Weighted cluster bounds for the Hubbard model on the square-octagon lattice at n = 1

Spin-½ electrons move on an infinite two-dimensional lattice with sites A, B, C and D in each cell. Each cell's bonds, with the far end's cell offset in brackets, are of two types:
  α (in squares): A–B, A–D, B–C, C–D, with t = 1
  β (between squares): A–C(1,0), B–D(0,1), with t = 0.5
Each site has three bonds.

  H = −Σ_bonds t T_ij + Σ_sites (U/2) q_i²,

with T_ij = Σ_σ (c†_iσ c_jσ + h.c.) and q_i = n_i − 1. Here U = 1. There is n = 1 electron per site, and e is the ground-state energy per site. How well do clusters of 2 to 8 sites, and stars, bound e from below?

Bounds are rounded outwards (lower ones down, upper ones up), and levels are rounded down unless marked “about”. Gaps and percentages come from the printed numbers.

Single bonds. Sharing each site's terms equally among its bonds writes H as a sum of two-site operators h.
  α, 4 per cell: h = −T_12 + (1/6)(q_1² + q_2²). Its covalent and even ionic singlets form [[0, −2], [−2, 1/3]]. With N = 0 to 4 electrons the lowest levels are 1/3, −5/6, 1/6 − (1/6)√145 ≥ −1.8403, −5/6 and 1/3.
  β, 2 per cell: h = −0.5 T_12 + (1/6)(q_1² + q_2²). Its covalent and even ionic singlets form [[0, −1], [−1, 1/3]]. The levels are 1/3, −1/3, 1/6 − (1/6)√37 ≥ −0.8472, −1/3 and 1/3.
The minima add, so e ≥ [4 × (−1.8403) + 2 × (−0.8472)]/4 = −2.2639.

Stars. Give each site its own terms and half of each of its bonds. Its neighbours then enter through a single orbital 2, with hopping ½√(Σt²).
  Σt² = 2 × 1² + 0.5², so h = −0.75 T_12 + 0.5 q_1², with lowest levels 0.5, 0.25 − 0.25√10 ≥ −0.5406, 0.25 − 0.25√37 ≥ −1.2707, 0.25 − 0.25√10 ≥ −0.5406 and 0.5 for N = 0 to 4.
So e ≥ 4 × (−1.2707)/4 = −1.2707.

Upper bounds come from trial states. Uncorrelated sites, filled at random so as to minimize just the on-site terms, have energy 0. A Hartree–Fock state in a doubled cell (local spins up to 0.13, hardly any net spin) gives e ≤ −0.9505. Separate strips holding 11/12 of the bonds, in matrix-product states of bond dimension 120, give e ≤ −0.9324. A gap is the distance from a lower bound to −0.9505, relative to the energy 0.9505 gained over the uncorrelated sites.

Anderson's clusters. Averaging a ground state over the lattice's symmetries keeps its energy and gives equivalent terms equal means. All sites are equivalent. So if a cluster operator h has the same total coefficient, for each type of term, as one cell of H, then 4e = ⟨h⟩, which is at least the lowest level λ of h over all sectors of particle number and Sᶻ. Particle–hole symmetry makes a chemical potential unnecessary. A cluster's means refer to the lowest state of h, or to a mixture if there are several. The table gives the lower bound on e when each total is shared equally, and when the shares are optimized. Sites are named by position, so B10 is site B of cell (1,0).
row | sites | shape | bonds | largest sector | equal weights | optimized | gap | seconds
(a) | A00 B00 D01 | path | 1α 1β | 9 | −1.8935 | −1.8261 | 92% | <0.1
(b) | A00 B00 C00 D01 | star | 2α 1β | 36 | −1.3452 | −1.2707 | 34% | <0.1
(c) | A00 B00 C00 D00 D01 | 4-ring, one dangling site | 4α 1β | 100 | −1.1902 | −1.1282 | 19% | 0.1
(d) | A00 B00 C00 D00 A01 D01 | 4-ring, two dangling sites | 5α 1β | 400 | −1.1827 | −1.0976 | 15% | 0.3
(e) | A00 B00 C00 D00 D01 C10 | 4-ring, two dangling sites | 4α 2β | 400 | −1.1573 | −1.1210 | 18% | 0.2
(f) | A00 B00 C00 D00 A01 C01 D01 | 4-ring, three dangling sites | 6α 1β | 1225 | −1.1271 | −1.0614 | 12% | 0.9
(g) | A01 B10 A11 B11 C11 D11 D12 | 4-ring, three dangling sites | 4α 3β | 1225 | −1.1022 | −1.0570 | 11% | 1
(h) | A00 B00 C00 D00 A01 B01 C01 D01 | two 4-rings | 8α 1β | 4900 | −1.1518 | −1.0564 | 11% | 3
(i) | A01 B10 A11 B11 C11 D11 D12 C21 | 4-ring, four dangling sites | 4α 4β | 4900 | −1.0816 | −1.0504 | 11% | 2
With equal weights (h) loses to some smaller cluster. Optimized, (f) with 7 sites beats every equal-weight row. At equal size, optimized (i) beats (h) despite having fewer bonds.

Number the sites as listed, from 1. Row (a) has bonds α 12, β 23. Its optimized weights round to
  h = −4 T_12 − T_23 + 0.7 q_1² + 1.3 q_2².
With 0, 1, 2, … electrons the lowest levels are about 2.00, −3.12, −7.303, −7.305, −7.303, −3.12, 2.00. The proved minimum gives e ≥ −7.3054/4 ≥ −1.8264. A separate certificate, not shown, has less rounded coefficients, and its own minimum over all particle numbers gives −1.8261.

Row (c) has bonds α 12 14 23 34, β 25. Its optimized weights round to
  h = −2.72(T_12 + T_23)/2 − 1.28(T_14 + T_34)/2 − T_25 + 1.56 q_2² + 0.39 q_4² + 0.05 q_5².
The levels are about 2.00, −1.17, −3.54, −4.13, −4.513, −4.513, −4.513, −4.13, −3.54, −1.17, 2.00. The proved minimum gives e ≥ −4.5128/4 = −1.1282.

Row (d) has bonds α 12 14 23 34 56, β 26. Its optimized weights round to
  h = −2.44(T_12 + T_23)/2 − 1.28(T_14 + T_34)/2 − 0.28 T_56 − T_26 + 1.37 q_2² + 0.29 q_4² − 0.02 q_5² + 0.36 q_6².
The levels are about 2.00, −0.91, −3.15, −3.86, −4.387, −4.391, −4.391, −4.391, −4.387, −3.86, −3.15, −0.91, 2.00. The proved minimum gives e ≥ −4.3912/4 = −1.0978. A separate certificate with less rounded coefficients gives −1.0976.

Row (i) has bonds α 34 36 45 56, β 15 26 38 47. In its certificate, h is the sum over rows of the coefficient times the average of the operators.
operators | equal share | mean at equal shares (uncertified) | optimized coefficient, rounded
q_i², total 2:
  q_1², q_2², q_7², q_8² | 1/2 | 0.21 | 0.09
  q_3², q_4², q_5², q_6² | 1/2 | 0.43 | 1.91
The terms that leave no choice add −4(T_34 + T_36 + T_45 + T_56)/4 − (T_15 + T_26 + T_38 + T_47)/4.
The levels are about 2.00, −0.50, −2.80, −3.22, −3.64, −3.88, −4.13, −4.169, −4.202, −4.169, −4.13, −3.88, −3.64, −3.22, −2.80, −0.50, 2.00. The proved minimum gives e ≥ −4.2016/4 = −1.0504. Equal weights let ⟨q_3²⟩ exceed ⟨q_1²⟩ by 0.22, and the optimum brings both to about 0.42.

Reweighting (i) gains 0.0312, or 24% of its gap at equal weights.

The gap 0.0999 of (i) splits among the terms of H by the difference of their uncertified means:
term | coefficient per site | mean in the bound | in the best trial state | part of the gap
T_ij on α bonds | −1 | 0.960 | 0.959 | 0.001
T_ij on β bonds | −0.25 | 1.205 | 0.900 | 0.076
q_i² | 0.5 | 0.422 | 0.468 | 0.023

Result: −1.0504 ≤ e ≤ −0.9505, a gap of 11%. The lower bound comes from row (i), as worked above.